Bosons with attraction between neighbours on the striped square lattice at filling 1

Each site of the infinite striped square lattice (rows of A sites alternate with rows of B sites) holds any number of bosons, n = b†b. An A site (1/2 of all) has 2 AA bonds and 2 AB bonds, and a B site has 2 AB bonds and 2 BB bonds.
H = −Σ_AA K_ij − ½ Σ_AB K_ij − 2 Σ_BB K_ij − Σ_AA n_i n_j − ½ Σ_AB n_i n_j − 2 Σ_BB n_i n_j + Σ u_i, with K_ij = b_i†b_j + h.c. and u = 15n(n − 1), to which B sites add 8n.
Bound e, the lowest energy per site at mean density ⟨n⟩ = 1.

Bounds and percentage ranges are rounded outwards (lower ends down, upper ends up). Gaps and other percentages come from the printed numbers.

Anderson's bound writes H as a sum of overlapping cluster Hamiltonians h, each at least its lowest level. A chemical potential handles the density: replacing u by v = u − 5.4n shifts e by −5.4. Each h conserves N = Σ n, so small N can be diagonalized (levels at or near the minimum are rounded down, to certified floors). For the tail of large N, h is bounded by a sum of one-site floors, since ±K_ij ≤ n_i + n_j, and 2n_i n_j ≤ n_i² + n_j².
An AA bond has h = −K₁₂ − n₁n₂ + (1/3)(v₁ + v₂). On |1, 1⟩, |2, 0⟩ (symmetrized) it is [−4.6, −2; −2, 6.4]. For N = 0…2 the lowest levels are 0, −2.8, −4.9524. For whole n the floor is 4.5n² − 7.8n ≥ 5n − 8.3 on each end, so h ≥ 5N − 16.6, which is at least −1.6 from N = 3 on.
An AB bond, from A to B, has h = −½K₁₂ − ½n₁n₂ + (1/6)v₁ + 0.1v₂. On |0, 2⟩, |1, 1⟩, |2, 0⟩ it is [3.52, −½√2, 0; −½√2, −1.14, −½√2; 0, −½√2, 3.2]. For N = 0…2 the lowest levels are 0, −1.086, −1.3525. For whole n the floor is 2.25n² − 3.9n ≥ 2n − 3.65 on A and 1.25n² − 1.74n ≥ 2n − 2.49 on B, so h ≥ 2N − 6.14, which is at least −0.14 from N = 3 on.
A BB bond has h = −2K₁₂ − 2n₁n₂ + 0.4(v₁ + v₂). On |1, 1⟩, |2, 0⟩ (symmetrized) it is [0.08, −4; −4, 14.08]. For N = 0…2 the lowest levels are 0, −0.96, −0.9823. For whole n the floor is 5n² − 6.96n ≥ 8n − 9.96 on each end, so h ≥ 8N − 19.92, which is at least 4.08 from N = 3 on.
So e ≥ 5.4 + 1/2 × (−4.9524) − 1.3525 + 1/2 × (−0.9823) ≥ 1.080.

For the star of bonds around an A site, let h be 0.79u − 12.12n at the centre, plus the mean of 0.15u − 1.9n − K − n n_centre over its 2 AA neighbours, plus the mean of 0.02u − 0.3n − 0.51K − 0.16n n_centre over its 2 AB neighbours. For N = 0…8 the lowest levels are 0, −12.175, −13.736, −15.186, −15.382, −15.539, −15.466, −15.32, −14.999, and none is below −14.584 from there to N = 16. For whole n the floor is 11.27n² − 25.48n ≥ 0.76n − 14.97 on the centre, 0.875n² − 2.575n ≥ 0.76n − 3.17 on each of 2 tips and 0.11n² − 0.475n ≥ 0.76n − 3.45 on each of 2 tips, so h ≥ 0.76N − 28.21, which is at least −15.29 from N = 17 on.
For the star of bonds around a B site, let h be 0.78u − 12.58n at the centre, plus the mean of 0.06u + 0.79n − 0.49K − 0.84n n_centre over its 2 AB neighbours, plus the mean of 0.2u − 0.35n − 2K − 2n n_centre over its 2 BB neighbours. For N = 0…7 the lowest levels are 0, −6.633, −7.372, −7.747, −7.8077, −7.806, −7.005, −6.111, and none is below −4.544 from there to N = 10. For whole n the floor is 10.28n² − 20.53n ≥ 1.2n − 11.45 on the centre, 0.24n² − 0.3n ≥ 1.2n − 2.34 on each of 2 tips and n² − 1.875n ≥ 1.2n − 2.15 on each of 2 tips, so h ≥ 1.2N − 20.43, which is at least −7.23 from N = 11 on.
The stars add up to H with u replaced by u − 13.23n, so e ≥ 13.23 + 1/2 × (−15.539) + 1/2 × (−7.8077) ≥ 1.556.

Trial states bound e from above. The best Gutzwiller product of one-site states that was found has n = 1. On-site energy 4, neighbours' interaction −2 and hopping 0 give e ≤ 2.000. Products of clusters of 2 sites, holding 1/2 of the AA bonds and 1/2 of the BB bonds, give 1.845. Those of 4 sites, holding 3/4 of the AA bonds and 3/4 of the BB bonds, give 1.766.

In the table, a cluster's bonds first have equal weights within a class, each with its share of its ends. Then each u, n, K_ij and n_i n_j gets its own weight. The chemical potential is optimized for every entry. Sectors up to the listed N are certified one by one, on symmetric states, which hold the lowest level by Perron–Frobenius. A double star is a bond and every bond that touches it. 'With all neighbours' adds every adjacent site, and all bonds among them. An asterisk means that the tail's floor is reached, so a higher N could do better. Gaps from the reweighted bounds to 1.766 are relative to T = 0.466, the size of the hopping energy in the cluster product.
clusters | sites | N ≤ | states in the largest sector | e ≥ (equal) | e ≥ (reweighted) | gap | seconds
bonds | 2, 2, 2 | 24 | 25 | 1.080 | 1.105 | 142% | 0.3
4-rings | 4 | 8 | 85 | 1.348 | 1.348 | 90% | 0.08
stars | 5, 5 | 19 | 2640 | 1.481 | 1.557 | 45% | 6
two 4-rings on one bond | 6, 6, 6 | 17 | 13332 | 1.424 | 1.554 | 45% | 13
double stars | 8, 8, 8 | 17 | 117546 | 1.513 | 1.601* | 35% | 580
bonds with all neighbours | 8, 8, 8 | 14 | 60048 | 1.493 | 1.602* | 35% | 120

For the bonds with all neighbours, leaving the weights of n, of u or of the bonds unoptimized gives 1.556, 1.511 or 1.518. With all weights free, also making equivalent sites agree on every P(n) up to n = 4 gives 1.605. Thus 1.605 ≤ e ≤ 1.766, and the Gutzwiller bound is too high by 50% to 85% of T.

With the hopping scaled by s, using reweighted stars:
s | e ≥ | Gutzwiller e ≤ | its largest |⟨b⟩|
1/4 | 1.976 | 2.000 | 0
1/2 | 1.900 | 2.000 | 0
3/4 | 1.763 | 2.000 | 0
5/4 | 1.276 | 1.976 | 0.39
3/2 | 0.917 | 1.773 | 0.61
2 | −0.029 (limited by the tail) | 0.957 | 0.77
As e is concave in s, the true hopping energy at s = 1 is at least (0.917 − 1.766)/0.5 = −1.698 and at most (1.766 − 1.976)/0.75 = −0.28.